Pairing of 31 active electrons in levels of a periodic 4×6 tight-binding lattice: quasi-spin bounds

Above two frozen levels, the model keeps six levels at ε = 0, 1, 2, 3, 4, 5 (in model units), with room for 2, 6, 2, 6, 2, 2 time-reversed pairs. Of the 31 electrons, one in level 5 stays unpaired (seniority 1), and its fixed energy 4 is left out. With p_j pairs in level j, and S₊ = Σ S_j₊ creating a pair in any state,
H = 2 p₂ + 4 p₃ + 6 p₄ + 8 p₅ + 10 p₆ − G S₊S₋, G = 0.4.
Bound the lowest energy E in this sector.

Bounds are rounded outwards (lower ones down, upper ones up), and the terms that go into them to the safe side. Gaps come from the printed numbers, unless stated otherwise.

Blocking leaves Ω = 2, 6, 2, 6, 1, 2 places for 15 pairs. The levels are quasi-spins 1, 3, 1, 3, 1/2, 1, with S_j₊S_j₋ = p_j(Ω_j − p_j + 1). The Fermi sea p = (2, 6, 2, 5, 0, 0) gives E ≤ 50 − 0.4·(2·1 + 6·1 + 2·1 + 5·2) = 42. The total quasi-spin is ≤ 19/2, so its Casimir gives S₊S₋ ≤ 15·5 = 75 and E ≥ 50 − 0.4·75 = 20. The state φ that attains 75 fills each level to 15/19, and has energy (15/19)·84 − 30 ≤ 36.32.

Hole pairs as bosons. The full levels have Σ 2ε_jΩ_j = 84, and S₊S₋ = S₋S₊ + 11. Since Ω_j − p_j ≥ S_j₋S_j₊/Ω_j, Cauchy–Schwarz shows that each of the 4 missing pairs takes away at most z, for any z > 10 with G Σ Ω_j/(z − 2ε_j) ≤ 1. At z = 13.332 that sum is 0.4·(2/13.332 + 6/11.332 + 2/9.332 + 6/7.332 + 1/5.332 + 2/3.332) < 1, so E ≥ 84 − 4.4 − 4·13.332 ≥ 26.27.

Cauchy–Schwarz. Here the hole ordering S₊S₋ = S₋S₊ + 11 does better. With weights w = 0.068, 0.248, 0.104, 0.3, 0.108, 0.172 of sum 1, S₋S₊ ≤ Σ S_j₋S_j₊/w_j, so H ≥ Σ f_j(p_j) − 4.4 with convex f_j:
f₁ = −(0.4/0.068)(p + 1)(2 − p), increments 0, 11.76
f₂ = 2 p − (0.4/0.248)(p + 1)(6 − p), increments −4.45, −1.23, 2.00, 5.23, 8.45, 11.68
f₃ = 4 p − (0.4/0.104)(p + 1)(2 − p), increments 4.00, 11.69
f₄ = 6 p − (0.4/0.3)(p + 1)(6 − p), increments 0.67, 3.33, 6.00, 8.67, 11.33, 14.00
f₅ = 8 p − (0.4/0.108)(p + 1)(1 − p), increments 11.70
f₆ = 10 p − (0.4/0.172)(p + 1)(2 − p), increments 10.00, 14.65
The 15 smallest increments end at 11.69 (next: 11.70) and give p = (1, 6, 2, 5, 0, 1), so E ≥ −11.765 + 12 + 8 + 22 − 3.704 + 5.348 − 4.4 ≥ 27.47.

Two-level pieces. Write H as a sum of five pieces, each with one step of the spectrum and a share of G, so that E is at least the sum of their minima. With q pairs above level k, a piece is tridiagonal in q, for two quasi-spins that Perron–Frobenius makes maximal.
k | piece | quasi-spins | q | lowest ≥
1 | 2 q − 0.004 S₊S₋ | 1, 17/2 | 13 to 15 | 25.731
2 | 2 q − 0.084 S₊S₋ | 4, 11/2 | 7 to 11 | 9.496
3 | 2 q − 0.104 S₊S₋ | 5, 9/2 | 5 to 9 | 4.845
4 | 2 q − 0.112 S₊S₋ | 8, 3/2 | 0 to 3 | −4.836
5 | 2 q − 0.096 S₊S₋ | 17/2, 1 | 0 to 2 | −5.069
Piece 1 has diagonal (25.732, 27.768, 29.82) and off-diagonal −0.004·(√112, √90). Shifted by −25.731, its pivots are 0.00100, 0.245, 4.1 > 0.
Piece 4 has diagonal (−3.36, −3.04, −2.272, −1.056) and off-diagonal −0.112·(√90, √168, √156). Shifted by 4.836, its pivots are 1.48, 1.03, 0.520, 0.018 > 0.
Piece 5 has diagonal (−4.32, −3.568, −2.432) and off-diagonal −0.096·(√90, √112). Shifted by 5.069, its pivots are 0.749, 0.394, 0.015 > 0.
Summing all five, E ≥ 30.16.

Barta. No off-diagonal element of H is positive, so E is at least the least local energy Hψ/ψ of any ψ > 0. With the amplitude Π x_j^p_j on each placement of the 15 pairs, Hψ/ψ = Σ 2ε_j p_j − G[15 + (Σ p_j/x_j)(Σ (Ω_j − p_j) x_j)]. For x = 1, 0.847, 0.698, 0.544, 0.373, 0.272, the five lowest of the 87 fillings p and the highest are
(2, 6, 2, 5, 0, 0): 50 − 0.4·(15 + 21.141·1.461) ≥ 31.64
(2, 6, 2, 4, 1, 0): 52 − 0.4·(15 + 21.984·1.632) ≥ 31.64
(2, 4, 0, 6, 1, 2): 72 − 0.4·(15 + 27.786·3.09) ≥ 31.65
(2, 2, 2, 6, 1, 2): 76 − 0.4·(15 + 28.29·3.388) ≥ 31.66
(0, 4, 2, 6, 1, 2): 80 − 0.4·(15 + 28.652·3.694) ≥ 31.66
(0, 6, 2, 6, 1, 0): 64 − 0.4·(15 + 23.66·2.544) ≥ 33.92
So E ≥ 31.64.

The projected BCS state (S₁₊ + 0.83 S₂₊ + 0.66 S₃₊ + 0.5 S₄₊ + 0.36 S₅₊ + 0.26 S₆₊)¹⁵|blocked⟩/15! has a squared norm of about 0.00216, the t¹⁵ coefficient of (1 + t)² (1 + 0.6889 t)⁶ (1 + 0.4356 t)² (1 + 0.25 t)⁶ (1 + 0.1296 t) (1 + 0.0676 t)². It has ⟨p⟩ ≈ 1.86, 5.41, 1.70, 4.56, 0.608, 0.862 and, from unrounded values, Σ 2ε_j⟨p_j⟩ ≤ 58.45515 and ⟨S₊S₋⟩ ≥ 65.28018, so E ≤ 58.45515 − 0.4·65.28018 ≤ 32.3431. Barta's least and greatest local energies Hψ/ψ for a converged ψ > 0 (87 components, 20 ms) give 32.3358 ≤ E ≤ 32.3359, with ⟨p⟩ ≈ 1.86, 5.41, 1.70, 4.57, 0.609, 0.844. That upper bound is a gain of 9.6641 on the sea, of which this projected state misses 0.075%.

The column G = 0.4 gives the gap from each lower bound above to 32.3359, as a share of that gain. The other two use their own gains, and retuned, unrounded bounds.
method | G = 0.1 | G = 0.4 | G = 1.6 | time
Casimir | 1215% | 128% | 21% | <1 ms
bosons | 89% | 63% | 14% | 0.2 s
Cauchy–Schwarz | 385% | 50% | 25% | 70 ms
two-level pieces | 303% | 23% | 1.0% | 0.1 s
Barta | 103% | 7.2% | 0.24% | 40 ms